The fourth [3,1]Pᵉ level of four electrons on a many-valley donor of charge 4, by projecting the repulsion

In an isotropic effective-mass model, four electrons with spin and valley labels are bound to a fixed charge Z = 4. In the continuum and in effective hartree, H = Σᵢ(pᵢ²/2 − 4/rᵢ) + Σᵢ<ⱼ 1/rᵢⱼ. The sector [3,1]Pᵉ has an orbital function of Young symmetry [3,1] (three electrons can share an orbital, but not four), L = 1 and even parity, with multiplets at E₁ ≤ E₂ ≤ …. Enclose E₄.

Bounds and ranges are rounded outwards (lower ends down, upper ends up), with the blocks' levels rounded down. The shares kept and each step's gap come from the printed numbers.

Without repulsion the orbitals lie at −8/n², and [3,1]Pᵉ begins with 1s²2p² at −20; 1s²2p3p (two levels) at −18.889; 1s²2p4p (two levels) at −18.5. So E₄ ≥ −18.5. As Z → ∞ the fourth level becomes 1s²2p4p. The hydrogenic Slater integrals of 1s²2p4p, in units of Z, are F⁰ = 5/8 for 1s²; F⁰ = 59/243, G¹ = 112/2187 for 1s2p; F⁰ = 120149/1953125, G¹ = 270144/48828125 for 1s4p; F⁰ = 1457/26244, F² = 65/6561, G⁰ = 560/177147, G² = 2128/531441 for 2p4p.

For a projector P on pair functions, Cauchy–Schwarz gives 1/r₁₂ ≥ P(P r₁₂ P)⁻¹P (Bazley). With a single function this replaces ⟨1/r₁₂⟩ by 1/⟨r₁₂⟩. At Z = 4 the six pairs of 1s²2p4p [3,1]Pᵉ are:
pair | number | ⟨1/r₁₂⟩ | ⟨r₁₂⟩ | share kept
1s² [2]S | 1 | F⁰ = 2.500 | 0.5469 | 73%
1s2p [1,1]P° | 1.4902 | F⁰ − G¹/3 = 0.9029 | 1.345 | 82%
1s2p [2]P° | 0.5098 | F⁰ + G¹/3 = 1.039 | 1.277 | 75%
1s4p [1,1]P° | 0.2504 | F⁰ − G¹/3 = 0.2387 | 5.768 | 73%
1s4p [2]P° | 1.7496 | F⁰ + G¹/3 = 0.2534 | 5.763 | 68%
2p4p [1,1]Pᵉ | 0.2594 | F⁰ − F²/5 + G⁰ − G²/5 = 0.2236 | 5.907 | 76%
2p4p [2]Pᵉ | 0.7406 | F⁰ − F²/5 − G⁰ + G²/5 = 0.2047 | 5.926 | 82%
Summed over pairs, that keeps 3.85 of a repulsion of 5.09.

Let P cover all pairs from 1s, 2p–4p, so that an electron outside this set feels no repulsion. Lower all omitted orbitals of each l to the first of them, written for instance ≥3d (Fox). This comparison Hamiltonian splits into blocks. The inner block, with all four in the set, has 72 states, starting at −14.933, −14.777, −14.728 and −14.493. The others have infinitely degenerate levels. Here are the lowest few, one for each symmetry of the core, which is named by its largest component:
1s² [2]S + ≥3d, ≥3d: −14.161 − 8/9 − 8/9 ≥ −15.939
1s²2p [2,1]P° + ≥5p: −14.720 − 8/25 ≥ −15.040
1s²2p [3]P° + ≥5p: −14.689 − 8/25 ≥ −15.009
The first undercuts −14.493, so E₄ ≥ −15.939.

Next we add hydrogenic shells or compact orbitals r^(l+j) exp(−8r), j = 0, 1, …, whose one-electron levels are also replaced by lower bounds. Compact (1,1) means one s and one p in all. At each step E₄ lies above the lesser of the two block columns, and below full CI in the same orbitals, all verified in interval arithmetic. Gaps are relative to 4.289, the best CI energy's rise above −18.5, and times leave out the integrals and the other moves.
step | added | states | inner block's fourth level | lowest other block | CI | gap | seconds | other moves tried, and their gaps
1 | 1s, 2p–4p | 72 | −14.493 | [2]S + ≥3d, ≥3d at −15.939 | −13.781 | 50% | 0.2 | –
2 | 5p–6p, 3d–4d, 4f | 1918 | −14.741 | [2,1]P° + ≥7p at −14.878 | −14.032 | 20% | 0.8 | –
3 | compact (1,1) | 3395 | −14.435 | [2,1]P° + ≥7p at −14.572 | −14.096 | 11% | 1.4 | 7p–8p: 18%
4 | compact (2,2,1) | 8188 | −14.309 | [2,1]P° + ≥7p at −14.447 | −14.162 | 6.6% | 2.4 | 7p–8p: 9.2%
5 | 7p–8p | 15003 | −14.319 | [2,1]P° + ≥9p at −14.381 | −14.178 | 4.7% | 7.3 | compact (3,3,2,1): 5.0%
6 | compact (3,3,2,1) | 35167 | −14.275 | [2]S + ≥5d, ≥5d at −14.343 | −14.202 | 3.3% | 12 | 9p, 5d, 5f, 5g: 4.3%
7 | compact (5,4,3,2) | 76554 | −14.256 | [2]S + ≥5d, ≥5d at −14.330 | −14.211 | 2.8% | 28 | –
Step 2 moves the limiting block's ≥3d to ≥5d for two electrons, worth 8(1/9 − 1/25 + 1/9 − 1/25) = 1.14, and the bound, now set by [2,1]P° + ≥7p, gains 1.061. Step 5 moves the limiting block's ≥7p to ≥9p, worth 8(1/49 − 1/81) = 0.0645, and the bound, now set by [2,1]P° + ≥9p, gains 0.066. The block [2]S + ≥5d, ≥5d still limits the last step. Further shells weren't added, within the limits set on the ladder. Thus −14.330 ≤ E₄ ≤ −14.211, from step 7.

These diagnostics are uncertified, and use unrounded values. The last CI state's repulsion of 3.47 comes mainly from the pair symmetries below. The fourth column is the share that the projection misses in each step's own CI state. The last is how far the fourth inner level, whichever state that then is, falls if this symmetry's repulsion is dropped.
symmetry | pairs | repulsion | missed at steps 1–7 | fall
[2]S | 1.00 | 2.19 | 26%, 26%, 6.3%, 2.8%, 2.8%, 1.9%, 1.5% | 2.30
[2]P° | 2.44 | 0.623 | 4.0%, 3.1%, 2.2%, 1.4%, 1.3%, 0.78%, 0.53% | 1.50
[1,1]P° | 1.55 | 0.571 | 3.6%, 2.8%, 1.9%, 1.2%, 1.2%, 0.71%, 0.36% | 0.974
[1,1]Pᵉ | 0.45 | 0.0531 | 9.2%, 1.1%, 1.0%, 0.99%, 0.72%, 0.67%, 0.63% | 0.0341
[2]Pᵉ | 0.55 | 0.0290 | 9.2%, 1.3%, 1.3%, 1.3%, 0.47%, 0.47%, 0.47% | 0.0381
In all 0.039 is missed, 85% of it in [2]S pairs, against a last gap of 0.119 that includes a drop of 0.074 to the block [2]S + ≥5d, ≥5d. Traces aside, the CI state (in brackets, the inner block's) has 1.998 (1.998) s and 2.001 (2.000) p electrons, and in unscreened orbitals it includes 19% (20%) 1s²2p7p, 15% (18%) 1s²2p6p, 12% (11%) 1s²3p7p and 10% (11%) 1s²3p6p.

A core with L = 0 and even parity can't couple with a free electron to Pᵉ. Separate bounds on the levels of three electrons put the start of the [3,1]Pᵉ continuum in [−14.19, −14.17]. So E₄ is bound by 0.02 to 0.16. Step 7's other eigenvalues put E₁ in [−14.414, −14.365], E₂ in [−14.330, −14.250] and E₃ in [−14.330, −14.219]. With the inner block's next level in place of its fourth, the best step gives only E₅ ≥ −14.330, which proves no gap above E₄.

Beyond first order, Δ = E₄ + (37/32)Z² − 1.27206Z lies in [−0.919, −0.799]. Projection and CI at other charges give:
Z = 6 (1s, 2p–7p, 3d + 14 compact): E₄ in [−34.870, −34.775], Δ in [−0.878, −0.782]
Z = 10 (1s, 2p–7p, 3d + 14 compact): E₄ in [−103.871, −103.658], Δ in [−0.967, −0.753]